Positive kernels for the spin-½ chain with XX couplings (1/r)(3/4)^(r − 1)

Each site n ∈ ℤ has a spin Sₙ of length ½ (ħ = 1), and

H = Σₙ Σᵣ J(r) (SˣₙSˣₙ₊ᵣ + SʸₙSʸₙ₊ᵣ),

with J(r) = (1/r)(3/4)^(r − 1) for every r ≥ 1. Bound the ground-state energy per site, e, with no cut-off on the range.

Bounds are rounded outwards (lower ones down, upper ones up), and each term of a lower bound, such as the self-energy, is rounded down. Gaps and percentages come from the printed numbers.

For a block of ℓ adjacent spins with total spin T, let Q(ℓ) = (Tˣ)² + (Tʸ)² ≥ 0. Summed over positions, it holds each pair at distance r < ℓ with weight 2(ℓ − r), and each [(Sˣₙ)² + (Sʸₙ)²] with weight ℓ. Since J = 1, 3/8, 3/16, 27/256, 81/1280, 81/2048, … is convex, the numbers a(ℓ) = [J(ℓ − 1) − 2J(ℓ) + J(ℓ + 1)]/2 are positive: a(4) = 51/2560, a(5) ≈ 0.00923, a(6) ≈ 0.00480, a(7) ≈ 0.00269, …. Per site, the sum of a(ℓ)Q(ℓ) over ℓ ≥ 4 is ½G(0) [(Sˣₙ)² + (Sʸₙ)²] + Σᵣ G(r) [SˣₙSˣₙ₊ᵣ + SʸₙSʸₙ₊ᵣ], where G equals J for r ≥ 3 and continues inwards along a straight line, G(2) = 69/256, G(1) = 45/128 and G(0) = 111/256. G is called a positive kernel because this operator is nonnegative. Odd blocks have half-integer spin and Q ≥ 1/2, so it is even at least (1/2)[a(5) + a(7) + …] ≥ 0.0068.

Taking that operator out of H leaves J − G = 83/128 at r = 1 and 27/256 at r = 2, and the self-energy −(111/512) [(Sˣₙ)² + (Sʸₙ)²] = −111/1024. Apart from that constant, this is the sum of the translates of

K = (83/256) (Sˣ₁Sˣ₂ + Sʸ₁Sʸ₂ + Sˣ₂Sˣ₃ + Sʸ₂Sʸ₃) + (27/256) (Sˣ₁Sˣ₃ + Sʸ₁Sʸ₃),

and so at least K's lowest level per site. The sectors of K begin at −0.204401 for total Sᶻ = ±½ (3 states) and 0 for ±3/2 (1). So e ≥ −0.2045 − 0.1084 + 0.0068 = −0.3061.

A matrix-product state of bond dimension 24, with blocks of over 49 spins bounded piecewise by Cauchy–Schwarz, gives e ≤ −0.2710. It has ⟨Q(4)⟩ = 0.49, ⟨Q(5)⟩ = 0.61, ⟨Q(6)⟩ = 0.57, ⟨Q(7)⟩ = 0.67 and ⟨Q(12)⟩ = 0.76. Its Σ a(ℓ)[⟨Q(ℓ)⟩ − min Q(ℓ)] over 4 ≤ ℓ ≤ 49 is 0.016, which is 46% of the gap from −0.2710 down to −0.3061.

Using only blocks with ℓ ≥ 6 gives G(0), …, G(4) ≈ 0.1819, 0.1582, 0.1345, 0.1107, 0.0870, so J − G ≈ 0.8418, 0.2405, 0.0768, 0.0185. Sharing each remaining term unevenly among its copies on five spins gives

K = 0.16 (Sˣ₁Sˣ₂ + Sʸ₁Sʸ₂) + 0.2609 (Sˣ₂Sˣ₃ + Sʸ₂Sʸ₃) + 0.2609 (Sˣ₃Sˣ₄ + Sʸ₃Sʸ₄) + 0.16 (Sˣ₄Sˣ₅ + Sʸ₄Sʸ₅) + 0.1 (Sˣ₁Sˣ₃ + Sʸ₁Sʸ₃) + 0.0405 (Sˣ₂Sˣ₄ + Sʸ₂Sʸ₄) + 0.1 (Sˣ₃Sˣ₅ + Sʸ₃Sʸ₅) + 0.0384 (Sˣ₁Sˣ₄ + Sʸ₁Sʸ₄) + 0.0384 (Sˣ₂Sˣ₅ + Sʸ₂Sʸ₅) + 0.0185 (Sˣ₁Sˣ₅ + Sʸ₁Sʸ₅).

The sectors of K begin at −0.24441 for total Sᶻ = ±½, −0.177 for ±3/2 and 0 for ±5/2. So e ≥ −0.2445 − 0.0455 (self-energy) + 0.0021 (odd blocks) − 0.0001 (rounding of the couplings) = −0.288.

Below, couplings that fit in a cluster are bounded by minimizing over density matrices with equal left and right marginals. The longer ones are each set to their least value, −0.5 J(r), or absorbed in a kernel that equals J at those distances. It is the straight line, or an optimized one that may hold any squares of weighted sums of 25 adjacent spins and reweight the odd blocks. A gap is the distance to −0.2710 as a fraction of |e| ≈ 0.2710.

spins | ΣJ beyond the cluster | bond by bond | gap | straight line | gap | optimized | gap | its time
3 | 0.47 | −0.509 | 88% | −0.306 | 13% | −0.304 | 12% | 0.2 s
4 | 0.29 | −0.480 | 77% | −0.305 | 13% | −0.304 | 12% | 0.2 s
5 | 0.18 | −0.368 | 36% | −0.288 | 6.3% | −0.287 | 5.9% | 0.2 s
6 | 0.12 | −0.357 | 32% | −0.288 | 6.3% | −0.287 | 5.9% | 0.3 s
7 | 0.078 | −0.316 | 17% | −0.2803 | 3.4% | −0.2798 | 3.2% | 0.4 s
8 | 0.052 | −0.311 | 15% | −0.2801 | 3.4% | −0.2798 | 3.2% | 3 s

Altogether −0.2798 ≤ e ≤ −0.2710. The lower bound comes from the table's optimized entry for eight spins, by a separate certificate that is not printed. On eight spins the optimized kernel leaves a gap of 0.0088, 4.5 times smaller than the 0.0400 from bounding far bonds one by one. The kernels there, and the uncertified means of SˣₙSˣₙ₊ᵣ + SʸₙSʸₙ₊ᵣ, are:

r | J | straight-line G | optimized G | mean with the optimized G | in the trial state
0 | – | 0.061 | 0.065 | – | –
1 | 1.0 | 0.056 | 0.058 | −0.320 | −0.311
2 | 0.38 | 0.050 | 0.054 | 0.164 | 0.151
3 | 0.19 | 0.044 | 0.048 | −0.151 | −0.122
4 | 0.11 | 0.039 | 0.042 | 0.131 | 0.094
5 | 0.063 | 0.033 | 0.036 | −0.151 | −0.083
6 | 0.040 | 0.028 | 0.030 | 0.164 | 0.070
7 | 0.025 | 0.022 | 0.024 | −0.320 | −0.064